Two qubits with Heisenberg exchange, and one mode with transverse coupling

With Pauli matrices X, Y, Z and an untruncated oscillator a, in units of a's quantum,
H = 0.25(X₁X₂ + Y₁Y₂ + Z₁Z₂) + a†a + 0.8X₁(a + a†).
Bound the ground energy E from below, by sums of squares and by constraints on the ground state's moments.

Bounds are rounded outwards (lower ones down, upper ones up). Gaps and percentages come from the printed numbers, unless stated otherwise.

H is real and commutes with X₁X₂ and Y₁Y₂(−1)^(a†a). A Ritz state with up to 10 quanta gives E ≤ −1.1285495, which is S ≈ 0.379 below the uncoupled level at −0.750. Dropping the square A†A with A = 0.8X₁ + a leaves −0.64 + 0.25(X₁X₂ + Y₁Y₂ + Z₁Z₂), so E ≥ −1.3900, a gap of 0.69 S.

Any other squares A†A may be dropped too, if what remains acts on the qubits alone. Letting A combine a, a† and qubit operators of the same symmetry gives −1.1814, closing 80% of that gap. Further terms in A, the best pair first, with the runners-up in brackets:
Y₁Y₂a and Y₁Y₂a†: −1.1386, 96% closed (in their place, the pair with Z₁Z₂a would reach about −1.1386 and that with X₁X₂a −1.1814).

Pruned and rounded, such a certificate is H = R + Σ Qᵢⱼvᵢ†vⱼ, with Q positive semidefinite and given by its lower triangle:
v = (X₁, iZ₁Y₂, a, a†, Y₁Y₂a, Y₁Y₂a†),
Q = [0.415; 0.281, 0.415; 0.329, 0.071, 0.468; 0.071, 0.071, 0, 0.032; −0.071, −0.329, 0.031, 0, 0.468; −0.071, −0.071, 0, −0.031, 0, 0.032].
Expanding reproduces H's terms with oscillators, here up to adjoints:
X₁a: 0.329 + 0.071 + 0.329 + 0.071 = 0.8
a†a: 0.468 + 0.032 + 0.468 + 0.032 = 1
iZ₁Y₂a: −0.071 + 0.071 − 0.071 + 0.071 = 0
Y₁Y₂a†a: 2·0.031 − 2·0.031 = 0
What remains is R = −0.894 + 0.25(X₁X₂ − Y₁Y₂ + Z₁Z₂), whose lowest eigenvalue gives E ≥ −1.144. This short version closes 94% of the first gap.

Allowing every A that is linear in the oscillator is the same as minimizing ⟨H⟩ over moments of degree 2 with all ⟨A†A⟩ ≥ 0, and gives −1.1386. An eigenstate also has ⟨[H, O]⟩ = 0, which that optimum violates. Of the most violated cases, these four gain most, with shares from unrounded bounds:
[H, X₁a] = −0.8 − X₁a + 0.5i(Y₁Z₂a − Z₁Y₂a) has the mean 0.041. Imposed alone, it closes 13% of what is left.
[H, X₂a] = −0.8X₁X₂ − X₂a − 0.5i(Y₁Z₂a − Z₁Y₂a) has the mean −0.041. Imposed alone, it closes 13% of what is left.
[H, iY₁Z₂a] = −0.8Z₁Z₂ + 0.5(X₁a − X₂a) − iY₁Z₂a − 1.6(Z₁Z₂a² + Z₁Z₂a†a) has the mean 0.041. Imposed alone, it closes 1.5% of what is left.
[H, iZ₁Y₂a] = 0.8Y₁Y₂ − 0.5(X₁a − X₂a) − iZ₁Y₂a + 1.6(Y₁Y₂a² + Y₁Y₂a†a) has the mean −0.041. Imposed alone, it closes 1.5% of what is left.
A ground state has ⟨O†[H, O]⟩ ≥ 0 as well, since O cannot lower its energy. One case limits the fourth moment:
O = a²: ⟨1.6X₁a†²a + 2a†²a²⟩ ≤ 0.

In the table O runs over the products whose commutator fits the degree, and ⟨Oᵢ†[H, Oⱼ]⟩ is a positive matrix.
constraints | moments | lower bound | gap/S | time
degree 2: squares | 15 | −1.1386 | 0.027 | 10 ms
and [H, O] | 15 | −1.1347 | 0.016 | 10 ms
and O†[H, O] | 15 | −1.1347 | 0.016 | 30 ms
degree 4: squares alone | 35 | −1.1386 | 0.027 | 30 ms
and O†[H, O] for O = a² | 35 | −1.12881 | 6.9e-4 | 30 ms
and [H, O] | 35 | −1.12872 | 4.5e-4 | 30 ms
and O†[H, O] | 35 | −1.1285555* | 1.6e-5 | 70 ms
*Proved, but the solver was too inaccurate to tell whether these constraints give more.
Squares of degree 4 alone gain nothing, as their quartic terms cannot cancel. The solver's residuals are bounded with the ground state's ‖aᵏψ‖ ≤ 0.8ᵏ, which follows from taking those powers for O. Maximizing ⟨H⟩ under the last row's constraints gives E ≤ −1.1285420 with no trial state.

With ⟨H⟩ held below the Ritz bound, the sixth row encloses these moments of the equal mixture of ground states:
moment | first row's optimum (uncertified) | proved
⟨X₁X₂⟩ | −1.000 | [−1.0000, −0.9995]
⟨Y₁Y₂⟩ | −0.635 | [−0.6437, −0.6430]
⟨Z₁Z₂⟩ | −0.635 | [−0.6437, −0.6430]
⟨X₁a⟩ | −0.587 | [−0.5533, −0.5528]
⟨a²⟩ | 0.470 | [0.4422, 0.4427]
⟨a†a⟩ | 0.369 | [0.3277, 0.3283]